The O3–B4 π bond order in boroxine from energy bounds alone

Boroxine, B₃H₃O₃, is the planar ring O–BH–O–BH–O–BH, numbered 1 to 6 in that order. The ring atoms lie on a circle in the yz plane, with z pointing from its centre to O1 and numbers increasing from +z towards +y, and outside bonds are radial. Its bonds, and their symmetric copies, are O1–B2 = 1.37 and B–H = 1.19 Å. Ĥ is the Coulomb Hamiltonian of 6 π electrons (36 more are frozen) in 6 orbitals: π₁² π₂² π₃² of Hartree–Fock (RHF) in cc-pVDZ, and the 3 virtual π combinations closest to the STO-3G space. Its rounded integrals define a finite-basis problem, not the continuum one. Energies are in mEh, with totals counted from E(RHF) = −300.708 Eh. The Fock levels are π₁ −640, π₂ −544, π₃ −544, π₄ 231, π₅ 231 and π₆ 352. Percentages are uncertified weights of vectors in excitations i → a of the RHF determinant (only the largest are listed).

ψ is the lowest of 95 ¹A₁ states (in C₂v), and A is the O3–B4 π bond order, ½(u†v + v†u) summed over spin, for their atomic p_x orbitals u and v, averaged over its C₂v images. Operators are projected on these states. Atomic orbitals are the valence STO-3G functions, projected on the active orbitals and Löwdin-orthogonalized. Enclose ⟨A⟩ in ψ from the concavity of the lowest energy of Ĥ + λA, using a sharp floor under the second level and these trial states, found anew at each λ in fixed orbitals: configuration interaction truncated by excitation rank. Bounds are rounded outwards. Widths are taken from the printed bounds; other table entries, intermediate steps and diagnostics use unrounded values.

As exceptions, the worked example's bounds on ⟨A⟩, its δ, each λ* and ratios quoted in the text come from the printed numbers. The Ritz bound U is rounded up, and Temple's L down.

Shell by shell, RHF gives 2×0.1528 (π₁) + 2×0.1012 (π₃) ≈ 0.508. A's spectrum lies between A₋ = −0.71 and A₊ = 0.71. With ψ as a trial state, the lowest ¹A₁ level of Ĥ + λ(A − 0.51) obeys E₀(λ) ≤ E₀(0) + λ(⟨A⟩ − 0.51). So ⟨A⟩ is enclosed by a Ritz bound U ≥ E₀(0) and Temple's L = E − σ²/(β − E) ≤ E₀(±λ), where E and σ are a trial state's mean energy and spread. β is the second level (at λ = 0, 42% π₃ → π₅) rounded down, and is proved by an untimed Cholesky factorization after lifting the lowest state. λ is in mEh.

CISDT (64 functions) has U = −16.446. At λ = 50, L = −16.6019 − 17.944²/(448 + 16.6019) ≈ −17.295, so ⟨A⟩ ≥ 0.51 + (−17.295 + 16.446)/50 ≈ 0.493. At λ = −100, L = −18.4239 − 18.617²/(462 + 18.4239) ≈ −19.146, so ⟨A⟩ ≤ 0.51 + (−16.446 + 19.146)/100 ≈ 0.537.
λ | E | σ | β | L | ⟨A⟩
−500 | −46.837 | 17.7 | 429 | −47.494 | ≤ 0.573
−200 | −22.893 | 18.6 | 456 | −23.616 | ≤ 0.546
−100 | −18.424 | 18.6 | 462 | −19.146 | ≤ 0.537
−50 | −17.086 | 18.5 | 463 | −17.800 | ≤ 0.538
−20 | −16.613 | 18.4 | 463 | −17.319 | ≤ 0.554
0 | −16.447 | 18.3 | 461 | −17.148 | –
10 | −16.411 | 18.2 | 460 | −17.109 | ≥ 0.443
20 | −16.408 | 18.2 | 457 | −17.106 | ≥ 0.477
50 | −16.602 | 17.9 | 448 | −17.295 | ≥ 0.493
100 | −17.664 | 17.4 | 426 | −18.350 | ≥ 0.490
200 | −23.085 | 15.9 | 375 | −23.720 | ≥ 0.473

Summed over excited states, the uncertified curvature −E₀″(0) is χ = 2×0.116²/479 (42% π₃ → π₅) + 2×0.156²/489 (45% π₂ → π₄) + 2×0.182²/571 (84% π₁ → π₅) + 2×0.0530²/685 (79% π₁ → π₆) + … ≈ 0.000316. If the uncertainty δ = U − L(0) = 0.702 and χ stayed constant, ±λ would give a width of 2δ/λ + χλ, which is least, 0.042, at λ* = √(1.404/0.000316) ≈ 67. Of the actual 0.044, rounding aside, about 52% comes from curvature, 39% from the errors of L and the rest from the error of U.

For each trial space, trying round λ in a range set by λ*, the excitation gap and A's spread, and with the width in units of 0.00739, the distance from RHF's 0.50784 to the uncertified true 0.51523:
trial | dimension | ms each | δ | λ* | best λ tried | lower | upper | width
RHF | 1 | <0.1 | 45 | 530 | 200, −500 | 0.17 | A₊ | 73
CISD | 31 | 0.1 | 1.6 | 100 | ±100 | 0.481 | 0.549 | 9.2
CISDT | 64 | 0.1 | 0.70 | 67 | 50, −100 | 0.493 | 0.537 | 6.0
CISDTQ | 89 | 0.2 | 0.012 | 8.7 | ±10 | 0.5124 | 0.5180 | 0.76
CISDTQ5 | 94 | 0.2 | 0.0024 | 3.9 | ±5 | 0.5139 | 0.5165 | 0.35

From CISDT to CISDTQ5, δ shrinks 290-fold and the width 17-fold. The RHF value, 0.50784, is first excluded by CISDTQ, and CISDTQ5 proves that correlation in this space raises ⟨A⟩ by 0.0060 to 0.0087. Of the uncertified shift, 0.00739, changes of occupation (chiefly π₂ −0.011, π₃ −0.011, π₄ +0.008, π₅ +0.008 and π₆ +0.013) supply −0.00506. The other 0.01245 is off-diagonal, A_pq times the density matrix, with its largest terms from π₃–π₅ (2×0.132×0.0330 ≈ 0.0087) and π₁–π₆ (2×0.0667×0.0277 ≈ 0.0037).